Critical couplings of the finite-range well 1/r^(3/2), from Birman–Schwinger traces

In the continuum in three dimensions, H = −∇² − g v(r) (ħ = 1, mass ½), with v(r) = 1/r^(3/2) for r < 1 and v = 0 beyond. Bound states with ℓ = 0 appear at couplings g₁ < g₂ < …. Bound the first two from the sums Tₙ = Σⱼ gⱼ⁻ⁿ, then repeat for ℓ = 1 and for ℓ = 2.

Bounds are rounded outwards (lower ones down, upper ones up). Percentages come from the printed numbers.

At zero energy the radial function is f, with f″ + 2f′/r = −g v f and f(0) = 1. It joins 1/r at r = 1 when the Jost function D(g) = f(1) + f′(1) vanishes. In f = Σ(−g)ⁿfₙ, with f₀ = 1, the step from v fₙ to fₙ₊₁ turns r^p into r^(p+2)/((p + 2)(p + 3)). With D = Σ(−g)ⁿdₙ, so that dₙ₊₁ = ∫₀¹ r v fₙ dr:

v f₀ = 1/r^(3/2)
f₁ = 4√r/3
d₁ = 2
v f₁ = 4/(3r)
f₂ = 2r/3
d₂ = 4/3 ≈ 1.333333
v f₂ = 2/(3√r)
f₃ = 8r^(3/2)/45
d₃ = 4/9 ≈ 0.4444444
v f₃ = 8/45
f₄ = 4r²/135
d₄ = 4/45 ≈ 0.08888889
d₅ = 8/675, d₆ = 16/14175

Decimals are shown rounded, and later steps use unrounded values. D is the determinant Π(1 − g/gⱼ) of a positive kernel, so T₁ = d₁, T₂ = d₁T₁ − 2d₂, and so on by Newton's identities:

T₂ = 4 − 8/3 = 4/3 ≈ 1.333333
T₃ = 8/3 − 8/3 + 4/3 = 4/3 ≈ 1.333333
T₄ = 8/3 − 16/9 + 8/9 − 16/45 = 64/45 ≈ 1.422222
T₅ ≈ 1.540741, T₆ ≈ 1.676190

Positivity means Tₙ^(−1/n) < g₁ < Tₙ₋₁/Tₙ. By Bonferroni's inequalities, the first zero of D cut off at order n is a lower bound for odd n and an upper one for even n. A validated node count gives 0.9176231 < g₁ < 0.9176232, and brackets give each printed bound's relative error, from the middle of that interval.

n | Tₙ^(−1/n) | Tₙ₋₁/Tₙ | zero at order n
1 | 0.500 (46%) | none | 0.500 (46%)
2 | 0.866 (5.6%) | 1.500 (63%) | none
3 | 0.9085 (0.99%) | 1.000 (9.0%) | 0.836 (8.9%)
4 | 0.9157 (0.21%) | 0.938 (2.2%) | 0.936 (2.0%)
5 | 0.91717 (0.049%) | 0.9231 (0.60%) | 0.9161 (0.17%)
6 | 0.91751 (0.012%) | 0.9192 (0.17%) | 0.917719 (0.010%)

Four traces also define a 2×2 Ritz problem, (T₁ − gT₂)(T₃ − gT₄) = (T₂ − gT₃)², or g² − 9g + 15/2 = 0. Its roots G₁ ≈ 0.92929 and G₂ ≈ 8.0707 give g₁ ≤ 0.930, 1.6 times closer than T₃/T₄, and g₂ ≤ 8.08. Taking G₂⁻⁴ ≈ 0.000236 out of T₄ raises that trace's bound from 0.915710 to g₁ ≥ 0.915748, which removes 2.0% of its error. Taking G₁⁻² ≈ 1.1580 out of T₂ gives g₂ ≥ 2.38, which is 23% below the node count's g₂ ≈ 3.0762.

For ℓ = 1, the divisor is (p + 2)(p + 5) and D = f(1) + f′(1)/3:
v f₀ = 1/r^(3/2)
f₁ = 4√r/7
d₁ = 2/3 ≈ 0.6666667
v f₁ = 4/(7r)
f₂ = r/7
d₂ = 4/21 ≈ 0.1904762
v f₂ = 1/(7√r)
f₃ = 4r^(3/2)/189
d₃ = 2/63 ≈ 0.03174603
v f₃ = 4/189
f₄ = 2r²/945
d₄ = 2/567 ≈ 0.003527337
T₂ = 4/9 − 8/21 = 4/63 ≈ 0.06349206
T₃ = 8/189 − 8/63 + 2/21 = 2/189 ≈ 0.01058201
T₄ = 4/567 − 16/1323 + 4/189 − 8/567 = 8/3969 ≈ 0.002015621
Then g² − 42g + 189 = 0, so 4.719 ≤ g₁ ≤ 5.13 and, from T₃, 6.81 ≤ g₂ ≤ 36.9.

For ℓ = 2, the divisor is (p + 2)(p + 7) and D = f(1) + f′(1)/5:
v f₀ = 1/r^(3/2)
f₁ = 4√r/11
d₁ = 2/5 = 0.4
v f₁ = 4/(11r)
f₂ = 2r/33
d₂ = 4/55 ≈ 0.07272727
v f₂ = 2/(33√r)
f₃ = 8r^(3/2)/1287
d₃ = 4/495 ≈ 0.008080808
v f₃ = 8/1287
f₄ = 4r²/9009
d₄ = 4/6435 ≈ 0.0006216006
T₂ = 4/25 − 8/55 = 4/275 ≈ 0.01454545
T₃ = 8/1375 − 8/275 + 4/165 = 4/4125 ≈ 0.0009696970
T₄ = 8/20625 − 16/15125 + 8/2475 − 16/6435 = 224/2949375 ≈ 0.00007594829
Then g² − 99g + 2145/2 = 0, so 10.71 ≤ g₁ ≤ 12.4 and, from T₄, 13.1 ≤ g₂ ≤ 86.7.

In these two cases node counts give g₁ ≈ 4.8087 and 11.146, and g₂ ≈ 9.5151 and 18.579, so g₂/g₁ goes from 3.35 to 1.98 and 1.67. Bargmann's 1/T₁ now falls short of g₁ by 69% and 78%, and T₂^(−1/2) by 17% and 26%. Since 8.08 < 10.71, the second ℓ = 0 level binds before the first ℓ = 2 level.